9 repelling beads joined by 9 springs

Classical beads a to i move in a plane. Each of the springs ab, bc, bh, cd, ce, ef, ei, fg, fh has the energy r²/2, and each of the 36 pairs of beads adds 1/r³, r being their distance. Springs can cross. Enclose the lowest energy E₀.

Bounds are rounded outwards (lower ones down, upper ones up), the best c down, and energies in other dimensions up. Gaps come from the printed bounds.

For any w > 0, 1/r³ ≥ m(w) − wr²/2 with m = (5/2)(w/3)^(3/5), and equality at w = 3/r⁵. Giving each pair a weight w leaves Σ m(w) plus a quadratic form in the positions, with the matrix Ω = L − L(w), where L is the springs' graph Laplacian and L(w) that of the weights. So Ω ⪰ 0 proves E₀ ≥ Σ m(w).

Equal weights. The degrees are 1, 3, 3, 1, 3, 3, 1, 2, 1, and det(λ − L) = λ(λ⁴ − 9λ³ + 24λ² − 20λ + 5)(λ⁴ − 9λ³ + 26λ² − 28λ + 9). Its lowest nonzero root, 0.4755, must cover the eigenvalue 9w of L(w), so w = 0.05283 (rounded down) and E₀ ≥ 7.97.

Paths. There are 9, 13, 11, 3 pairs at graph distances D = 1, 2, 3, 4. Try w = c/D⁵. By Cauchy–Schwarz a pair's r² is at most D times the sum of r² along a shortest path, so it loads each spring there by c/D⁴, shared equally among such paths. The loads, divided by c, are
ce: 1 + 4/16 + 5/81 + 2/256 = 1.3195
bc ef: 1 + 4/16 + 4/81 + 1/256 = 1.3033
bh fh: 1 + 3/16 + 3/81 + 1/256 = 1.2284
cd ei: 1 + 2/16 + 4/81 + 1/256 = 1.1783
ab fg: 1 + 2/16 + 3/81 + 2/256 = 1.1698
Loads up to 1 keep Ω ⪰ 0, so c ≈ 0.758. The unrounded c gives m ≈ 1.0950, 0.1369, 0.0406, 0.0171 and E₀ ≥ 12.13. Testing Ω directly allows c = 0.8449, for 12.94.

Free weights. E is convex in the Gram matrix of the beads, so its minimum in 8 dimensions is easy to find, and its unrounded distances give the best w, here rounded down.
pairs | D | r | w | m
ab fg | 1 | 1.299 | 0.811 | 1.1405
bc ef | 1 | 1.362 | 0.64 | 0.9894
bh fh | 1 | 1.322 | 0.741 | 1.0803
cd ei | 1 | 1.303 | 0.798 | 1.1295
ce | 1 | 1.369 | 0.622 | 0.9726
ac eg | 2 | 2.464 | 0.033 | 0.1670
ah gh | 2 | 2.298 | 0.0467 | 0.2057
bd fi | 2 | 2.353 | 0.0416 | 0.1919
be cf | 2 | 2.226 | 0.0548 | 0.2264
bf | 2 | 2.265 | 0.0502 | 0.2148
ch eh | 2 | 2.084 | 0.0762 | 0.2760
ci de | 2 | 2.390 | 0.0384 | 0.1829
ad gi | 3 | 3.023 | 0.0118 | 0.0901
ae cg | 3 | 3.515 | 0.00558 | 0.0575
af bg | 3 | 3.477 | 0.0059 | 0.0595
bi df | 3 | 3.490 | 0.00579 | 0.0588
dh hi | 3 | 3.350 | 0.00711 | 0.0665
di | 3 | 2.932 | 0.0138 | 0.0990
ag | 4 | 4.592 | 0.00146 | 0.0257
ai dg | 4 | 4.754 | 0.00123 | 0.0232
Ω has the diagonal 0.083, 0.65, 0.732, 0.082, 0.732, 0.65, 0.083, 0.258, 0.082, and exact elimination finds only the positive pivots 0.08, 0.221, 0.351, 0.02, 0.119, 0.371, 0.002, 0.0006. So E₀ ≥ 13.2025. Weights of 14 digits (<0.01 s) give 13.210395, and with the best of 150 descents in 2D,
13.210395 ≤ E₀ ≤ 13.210396.

Relative to the upper bound, the gap is 40% with equal weights, 8.2% with paths, 2.0% with the best c and under 0.0001% with free weights. The relaxed optimum spans 2 dimensions (numerically), with Σx² = 18.3, 12.1 along its principal axes. In 1D the best found is 28.603.